Bosons at fillings 1/2, 2 and 10 of graphene's N = 1 Landau level, with dipolar repulsion

Spinless bosons on the infinite plane are confined to graphene's N = 1 Landau level, with ν particles per flux quantum. Lengths are in magnetic lengths. Parallel dipoles stand side by side in a frozen Gaussian transverse state with oscillator length 0.8. The net contact term is tuned to zero, and the rest falls as 1/r³. The pair potential is v(r) = (4/√π) ∫₀^∞ s² exp(−s²r²) ds/(1 + 1.28s²)^(3/2). The level's form factor is F = 1 − (1/4)x, with x = k². We bound ε, the least interaction energy per particle less the uniform mean field, in this projected model.

Bounds are rounded outwards: lower ones and their terms down, and upper ones (the trial states' energies) up. Gaps and percentages come from the printed numbers.

The guiding centres Rⱼ have a structure factor s = ⟨|Σⱼ exp(ik·Rⱼ)|²⟩/N ≥ 0, averaged over angles and without the mean density's peak. Write x = k² and [f] = ∫s f exp(−x/2) dx. A particle has on average aₘ = 2ν − 2(−1)ᵐ + [Lₘ] ≥ 0 partners of relative angular momentum m, with Laguerre's Lₘ(x). The statistics make aₘ = 0 for odd m. With U = (1 − (1/4)x)² v̂/(4π), ε = ε₀ + [U]/2, where ε₀ = −½∫U exp(−x/2) dx = −0.1171, rounded down. Since s ≥ 0, any W ≤ U has [W] ≤ [U]. A certificate is a W whose moment the constraints bound from below. Interval arithmetic proves each inequality for all x > 0.

ν = 1/2.
W = 0.0055L₀ − 0.00028L₁ − 0.0021L₃ + 0.00087L₅ + 0.00063L₆ + 0.00031L₇ = 0.00493 − 0.00372x + 0.01836x²/2 − 0.03005x³/6 + 0.02465x⁴/24 − 0.01116x⁵/120 + 0.0028x⁶/720 − 0.00031x⁷/5040 ≤ U

x | 0.5 | 1 | 2 | 3.6 | 7 | 11.1 | 19
U | 0.2002 | 0.1164 | 0.0382 | 0.0011 | 0.0408 | 0.1630 | 0.4728
W | 0.0048 | 0.0063 | 0.0078 | 0.0011 | 0.0207 | 0.1628 | 0.4454

So [W] = 0.01466 − 0.00986ν + 0.0055a₀ + 0.00063a₆, and ε ≥ −0.1171 + 0.0048 = −0.1123.

ν = 2.
W = −0.00197L₁ − 0.00187L₃ + 0.00068L₅ + 0.00047L₆ + 0.0002L₇ = −0.00249 − 0.00004x + 0.01244x²/2 − 0.02133x³/6 + 0.01745x⁴/24 − 0.0077x⁵/120 + 0.00187x⁶/720 − 0.0002x⁷/5040 ≤ U

x | 0.5 | 1 | 2 | 3.8 | 7 | 11.9 | 19.3
U | 0.2002 | 0.1164 | 0.0382 | 0.0003 | 0.0408 | 0.1913 | 0.4855
W | −0.0014 | 0.0008 | 0.0036 | 0.0002 | 0.0228 | 0.1897 | 0.4584

So [W] = 0.00686 + 0.00498ν + 0.00047a₆, and ε ≥ −0.1171 + 0.0084 = −0.1087.

ν = 10.
W = −0.0012L₁ − 0.0015L₃ + 0.0004L₅ = −0.0023 + 0.0037x − 0.0005x²/2 − 0.0025x³/6 + 0.002x⁴/24 − 0.0004x⁵/120 ≤ U

x | 0.5 | 1 | 2 | 3.9 | 7 | 10 | 13.6
U | 0.2002 | 0.1164 | 0.0382 | 0.0001 | 0.0408 | 0.1260 | 0.2544
W | −0.0006 | 0.0008 | 0.0020 | −0.0001 | 0.0125 | 0.0930 | 0.2537

So [W] = 0.0046 + 0.0046ν, and ε ≥ −0.1171 + 0.0253 = −0.0918.

From above, a condensate with one vortex in each cell of area 2π has ε = νΣU(G²) exp(−G²/2), over nonzero reciprocal vectors. The triangular lattice's first shells, of six each, have G² = 4π/√3 times 1, 3 and 4, where U = 0.04685, 0.5915 and 0.9147. The table sums all shells, unrounded, and its rectangular lattice is the best of 93 shapes tried.

State | ν = 1/2 | ν = 2 | ν = 10
triangular vortex lattice | 0.004 | 0.016 | 0.076
square vortex lattice | 0.004 | 0.013 | 0.061
rectangular vortex lattice, sides 1 : √2.75 | 0.002 | 0.006 | 0.029

Optimized lower bounds follow, first from the pair constraints up to a given m, and last with one group of them left out.

Constraints | ν = 1/2 | ν = 2 | ν = 10 | Time
s ≥ 0 alone | −0.118 | −0.118 | −0.118 | –
m ≤ 1 | −0.118 | −0.118 | −0.118 | 0.03 s
m ≤ 3 | −0.118 | −0.118 | −0.118 | 0.03 s
m ≤ 5 | −0.114 | −0.110 | −0.092 | 0.05 s
m ≤ 7 | −0.113 | −0.109 | −0.088 | 0.06 s
m ≤ 11 | −0.112 | −0.109 | −0.088 | 0.08 s
m ≤ 15 | −0.112 | −0.109 | −0.088 | 0.1 s
m ≤ 19 | −0.112 | −0.109 | −0.088 | 0.1 s
m ≤ 19 without the statistics' zeros | −0.117 | −0.118 | −0.118 | –
m ≤ 19 without aₘ ≥ 0 | −0.114 | −0.110 | −0.091 | –

With gaps relative to |ε₀|:
At ν = 1/2, −0.112 ≤ ε ≤ 0.002 (97%).
At ν = 2, −0.1087 ≤ ε ≤ 0.006 (98%).
At ν = 10, −0.088 ≤ ε ≤ 0.029 (99.9%).

The first amplitudes at the relaxations' optima are uncertified, and 0 means under 0.0005.

m | 0 | 2 | 4 | 6
pseudopotential Vₘ | 0.175 | 0.0555 | 0.0185 | 0.00960
ν = 1/2: aₘ with pair constraints | 0 | 1.58 | 5.18 | 0
in the best trial state | 1.32 | 1.89 | 3.33 | 0.34
ν = 2: aₘ with pair constraints | 3.88 | 7.44 | 15.53 | 0
in the best trial state | 5.26 | 7.56 | 13.33 | 1.35
ν = 10: aₘ with pair constraints | 24.96 | 37.21 | 71.39 | 0
in the best trial state | 26.32 | 37.78 | 66.66 | 6.73